Bazley's bounds for two particles on a 3-sphere, with dipolar repulsion

Two spin-½ fermions on the surface of a 3-sphere in ℝ⁴ have H = −½(∇₁² + ∇₂²) + V, with V = 10/r³ along the chord r, for unit radius. E is the lowest level of symmetry ³D°, whose states are functions of r times (x₁y₂ − x₂y₁)(z₁ + z₂) + (x₁z₂ − x₂z₁)(y₁ + y₂).

Bounds are rounded outwards (lower ones down, upper ones up). Gaps come from the printed numbers.

Write the state as f(r) times the free state with orbital momenta 1 and 2. On f, H = 11/2 + K + V, and means ⟨…⟩ have the weight r⁴(4 − r²)^(5/2) on [0, 2]. Here Krᵏ = ¼k(k + 10) rᵏ − k(k + 3) rᵏ⁻², so Kr² = −10 + 6r² and Kr⁴ = −28r² + 14r⁴. ⟨Krᵏ⟩ = 0 and ⟨r⟩ = μ = (8192/2079)/π ≈ 1.254254 give ⟨r⁻³⟩ = (99/128)μ, ⟨r⁻¹⟩ = (11/16)μ, ⟨r²⟩ = 5/3, ⟨r³⟩ = (24/13)μ, ⟨r⁴⟩ = 10/3, ⟨r⁵⟩ = (256/65)μ, ⟨r⁶⟩ = 15/2, ⟨r⁷⟩ = (2048/221)μ, ⟨r⁸⟩ = 55/3, ⟨r⁹⟩ = (98304/4199)μ and ⟨r¹¹⟩ = (262144/4199)μ.

K has eigenfunctions f₀ = 1, f₁ = 1 − (3/5)r² and f₂ = 1 − (7/5)r² + (2/5)r⁴, at 0, 6 and 14, and ⟨f₁²⟩ = ⟨1 − (6/5)r² + (9/25)r⁴⟩ = 1 − 2 + 6/5 = 1/5 and ⟨f₂²⟩ = ⟨1 − (14/5)r² + (69/25)r⁴ − (28/25)r⁶ + (4/25)r⁸⟩ = 1 − 14/3 + 46/5 − 42/5 + 44/15 = 1/15. If P projects on the first n, Schwarz's inequality gives Bazley's V ≥ P(PV⁻¹P)⁻¹P. K plus this smaller operator is an n × n matrix with all other levels untouched, so its levels are lower bounds. V⁻¹ = r³/10 needs
⟨f₀|r³|f₀⟩ = ⟨r³⟩ = (24/13)μ
⟨f₀|r³|f₁⟩ = ⟨r³ − (3/5)r⁵⟩ = (24/13)μ − (768/325)μ = −(168/325)μ
⟨f₁|r³|f₁⟩ = ⟨r³ − (6/5)r⁵ + (9/25)r⁷⟩ = (24/13)μ − (1536/325)μ + (18432/5525)μ = (504/1105)μ
⟨f₀|r³|f₂⟩ = ⟨r³ − (7/5)r⁵ + (2/5)r⁷⟩ = (24/13)μ − (1792/325)μ + (4096/1105)μ = (216/5525)μ
⟨f₁|r³|f₂⟩ = ⟨r³ − 2r⁵ + (31/25)r⁷ − (6/25)r⁹⟩ = (24/13)μ − (512/65)μ + (63488/5525)μ − (589824/104975)μ = −(16632/104975)μ
⟨f₂|r³|f₂⟩ = ⟨r³ − (14/5)r⁵ + (69/25)r⁷ − (28/25)r⁹ + (4/25)r¹¹⟩ = (24/13)μ − (3584/325)μ + (141312/5525)μ − (2752512/104975)μ + (1048576/104975)μ = (264/1615)μ.
Normalized, V⁻¹ ≈ [[0.2316, −0.1450, 0.01899], [−0.1450, 0.2860, −0.1721], [0.01899, −0.1721, 0.3075]], which is inverted before rounding.
n = 1 gives the level 10/((24/13)μ) ≈ 4.319 < 6, so E − 11/2 ≥ 4.318.
For n = 2, inverting and adding K gives [[6.326, 3.206], [3.206, 11.121]], with lowest eigenvalue 8.7235 − √(2.3975² + 3.206²) ≈ 4.720 < 14, so E − 11/2 ≥ 4.720.
For n = 3, inverting and adding K gives [[7.3937, 5.2354, 2.4731], [5.2354, 14.9776, 4.7005], [2.4731, 4.7005, 19.7292]], with lowest eigenvalue 4.721 < 24, so E − 11/2 ≥ 4.720.

From above, ⟨1/r³ − (3/5)/r⟩ = (99/128)μ − (33/80)μ = (231/640)μ and ⟨1/r³ − (6/5)/r + (9/25)r⟩ = (99/128)μ − (33/40)μ + (9/25)μ = (987/3200)μ give the Ritz matrix [[9.701, 10.123], [10.123, 25.343]], with lowest eigenvalue 17.522 − √(7.821² + 10.123²) ≈ 4.730. Here are the bounds on E − 11/2, with gaps relative to V's shift of this level, about 4.72.
n | lower | upper | gap
1 | 4.318 | 9.701 | 114%
2 | 4.7200 | 4.7298 | 0.21%
4 | 4.7214 | 4.7253 | 0.083%
8 | 4.722704 | 4.722799 | 0.0020%
16 | 4.722758770 | 4.722758830 | 1.3×10⁻⁶%
32 | 4.72275878815 | 4.72275878845 | 6.4×10⁻⁹%
Altogether 10.22275878815 ≤ E ≤ 10.22275878845.